Testing a bound from the variance for a quadratic-plus-quartic potential on the half-line

(a) A particle on the half-line x > 0, with ψ(0) = 0, has H = −d²/dx² + V with V = x⁴/5 + 2x² (ħ²/2m = 1). E₀ is its lowest energy. Writing ψ = xf(x) makes f a radial function in 3 dimensions, with ∇²f = f″ + 2f′/x and weight x². The state f = (1 − x²)φ with φ = e^(−x²) has mean energy η and variance σ². Let C = η − σ²/8, which is Temple's formula with the gap above φ in the harmonic problem whose lowest state is φ. Prove or refute the claim E₀ ≥ C.
(b) As in (a), with V = 2x⁴ + 2x², φ = e^(−3x²/2) and C = η − σ²/12.

Bounds are rounded outwards (lower ones down, upper ones up), energy variances are rounded up, and in the proof C is rounded towards E₀. Percentages come from the rounded numbers as printed.

(a) For f = (1 − x²)φ with φ = e^(−x²), (H − 11)f = (−x⁶/5 + 11x⁴/5 − 5x² + 1)φ. Averaging over the normalized φ², ⟨xⁿ⁺²⟩/⟨xⁿ⟩ = (n + 3)/4, so ⟨x²⟩ = 3/4, ⟨x⁴⟩ = 15/16, ⟨x⁶⟩ = 105/64, ⟨x⁸⟩ = 945/256, ⟨x¹⁰⟩ = 10395/1024 and ⟨x¹²⟩ = 135135/4096. Then
  ‖f‖² = ⟨x⁴ − 2x² + 1⟩ = 15/16 − 3/2 + 1 = 7/16
  (f, (H − 11)f) = ⟨x⁸/5 − 12x⁶/5 + 36x⁴/5 − 6x² + 1⟩ = 189/256 − 63/16 + 27/4 − 9/2 + 1 = 13/256
  ‖(H − 11)f‖² = ⟨x¹²/25 − 22x¹⁰/25 + 171x⁸/25 − 112x⁶/5 + 147x⁴/5 − 10x² + 1⟩ = 27027/20480 − 22869/2560 + 32319/1280 − 147/4 + 441/16 − 15/2 + 1 = 39899/20480
so η = 11 + (13/256)/(7/16) = 1245/112 and σ² = (39899/20480)/(7/16) − (13/112)² < 4.44. Exactly, σ² = 17403/3920, so C = 1245/112 − (17403/3920)/8 > 10.561. Temple's inequality would need a proof that the rest of the spectrum lies above 1245/112 + 8 = 2141/112.

The state f = e^(−ax²/2) has ⟨xⁿ⁺²⟩/⟨xⁿ⟩ = (n + 3)/(2a), and kinetic energy 3a/2. So ⟨H⟩ = 3a/2 + 3/(4a²) + 3/a, which has a minimum near a = 1.62, and a = 3/2 gives E₀ ≤ 9/4 + 1/3 + 2 = 55/12 < 4.584. That is less than C, so the claim is false.

A valid lower bound. For real W(x), integrating ‖f′ + Wf‖² by parts gives H = A†A + U, with A = d/dx + W and U = V + div W − W², where div W = W′ + 2W/x (it is enough to treat f that vanish near x = 0). As A†A ≥ 0, E₀ ≥ inf U, and a number lies under U if the difference can be written with no negative term. With W = kx² + bx + a, U = (1/5 − k²)x⁴ − 2bkx³ + (−2ak − b² + 2)x² + (4k − 2ab)x + 3b − a² + 2a/x, and inf U is largest near a = 0.0398, b = 1.39 and k = 0.152. For W = 3x²/20 + 139x/100 + 1/25,
  div W = 3x/5 + 417/100 + 2/(25x) and W² = 9x⁴/400 + 417x³/1000 + 19441x²/10000 + 139x/1250 + 1/625
  U = 71x⁴/400 − 417x³/1000 + 559x²/10000 + 611x/1250 + 10421/2500 + 2/(25x)
  x(U − 9091/2000) = 71x⁵/400 − 417x⁴/1000 + 559x³/10000 + 611x²/1250 − 3771x/10000 + 2/25 = (x − 1/2)²[(x − 5/4)²(71x/400 + 817/4000) + 781x/160000 + 11/12800] + 17x³/40000 + 11x²/40000 ≥ 0
so E₀ ≥ 9091/2000 > 4.545.

So 4.545 ≤ E₀ ≤ 4.584, a gap of 0.85% of the zero-point energy. Numerically (uncertified) E₀ ≈ 4.5646. On the same scale the lower bound misses it by 0.43%, and the upper by 0.43%. C ≈ 10.5611 lies above the numerical E₀ by 131% of that scale. The next level is near 11.4, against η ≈ 11.1.

(b) For f = (1 − x²)φ with φ = e^(−3x²/2), (H − 12)f = (−2x⁶ + 9x⁴ − 16x² + 3)φ. Averaging over the normalized φ², ⟨xⁿ⁺²⟩/⟨xⁿ⟩ = (n + 3)/6, so ⟨x²⟩ = 1/2, ⟨x⁴⟩ = 5/12, ⟨x⁶⟩ = 35/72, ⟨x⁸⟩ = 35/48, ⟨x¹⁰⟩ = 385/288 and ⟨x¹²⟩ = 5005/1728. Then
  ‖f‖² = ⟨x⁴ − 2x² + 1⟩ = 5/12 − 1 + 1 = 5/12
  (f, (H − 12)f) = ⟨2x⁸ − 11x⁶ + 25x⁴ − 19x² + 3⟩ = 35/24 − 385/72 + 125/12 − 19/2 + 3 = 1/36
  ‖(H − 12)f‖² = ⟨4x¹² − 36x¹⁰ + 145x⁸ − 300x⁶ + 310x⁴ − 96x² + 9⟩ = 5005/432 − 385/8 + 5075/48 − 875/6 + 775/6 − 48 + 9 = 2921/216
so η = 12 + (1/36)/(5/12) = 181/15 and σ² = (2921/216)/(5/12) − (1/15)² = 14603/450. So C = 181/15 − (14603/450)/12 = 50557/5400 > 9.362. Temple's inequality would need a proof that the rest of the spectrum lies above 181/15 + 12 = 361/15.

The state f = e^(−ax²/2) has ⟨xⁿ⁺²⟩/⟨xⁿ⟩ = (n + 3)/(2a), and kinetic energy 3a/2. So ⟨H⟩ = 3a/2 + 15/(2a²) + 3/a, which has a minimum near a = 2.46, and a = 5/2 gives E₀ ≤ 15/4 + 6/5 + 6/5 = 123/20 = 6.15. That is less than C, so the claim is false.

A valid lower bound. With W = kx² + bx + a, U = (2 − k²)x⁴ − 2bkx³ + (−2ak − b² + 2)x² + (4k − 2ab)x + 3b − a² + 2a/x, and inf U is largest near a = 0.136, b = 1.49 and k = 0.804. For W = 4x²/5 + 22x/15 + 3/20,
  div W = 16x/5 + 22/5 + 3/(10x) and W² = 16x⁴/25 + 176x³/75 + 538x²/225 + 11x/25 + 9/400
  U = 34x⁴/25 − 176x³/75 − 88x²/225 + 69x/25 + 1751/400 + 3/(10x)
  x(U − 4349/720) = 34x⁵/25 − 176x⁴/75 − 88x³/225 + 69x²/25 − 2993x/1800 + 3/10 = (x − 1)²[(x − 5/12)²(34x/25 + 1733/1200) + (1/16)(x − 89/300)² + 7/270000] + (35/288)(x − 3/5)² ≥ 0
so E₀ ≥ 4349/720 > 6.040.

So 6.040 ≤ E₀ ≤ 6.150, a gap of 1.8% of the zero-point energy. Numerically (uncertified) E₀ ≈ 6.1159. On the same scale the lower bound misses it by 1.2%, and the upper by 0.56%. C ≈ 9.3624 lies above the numerical E₀ by 53% of that scale. The next level is near 17.1, against η ≈ 12.1.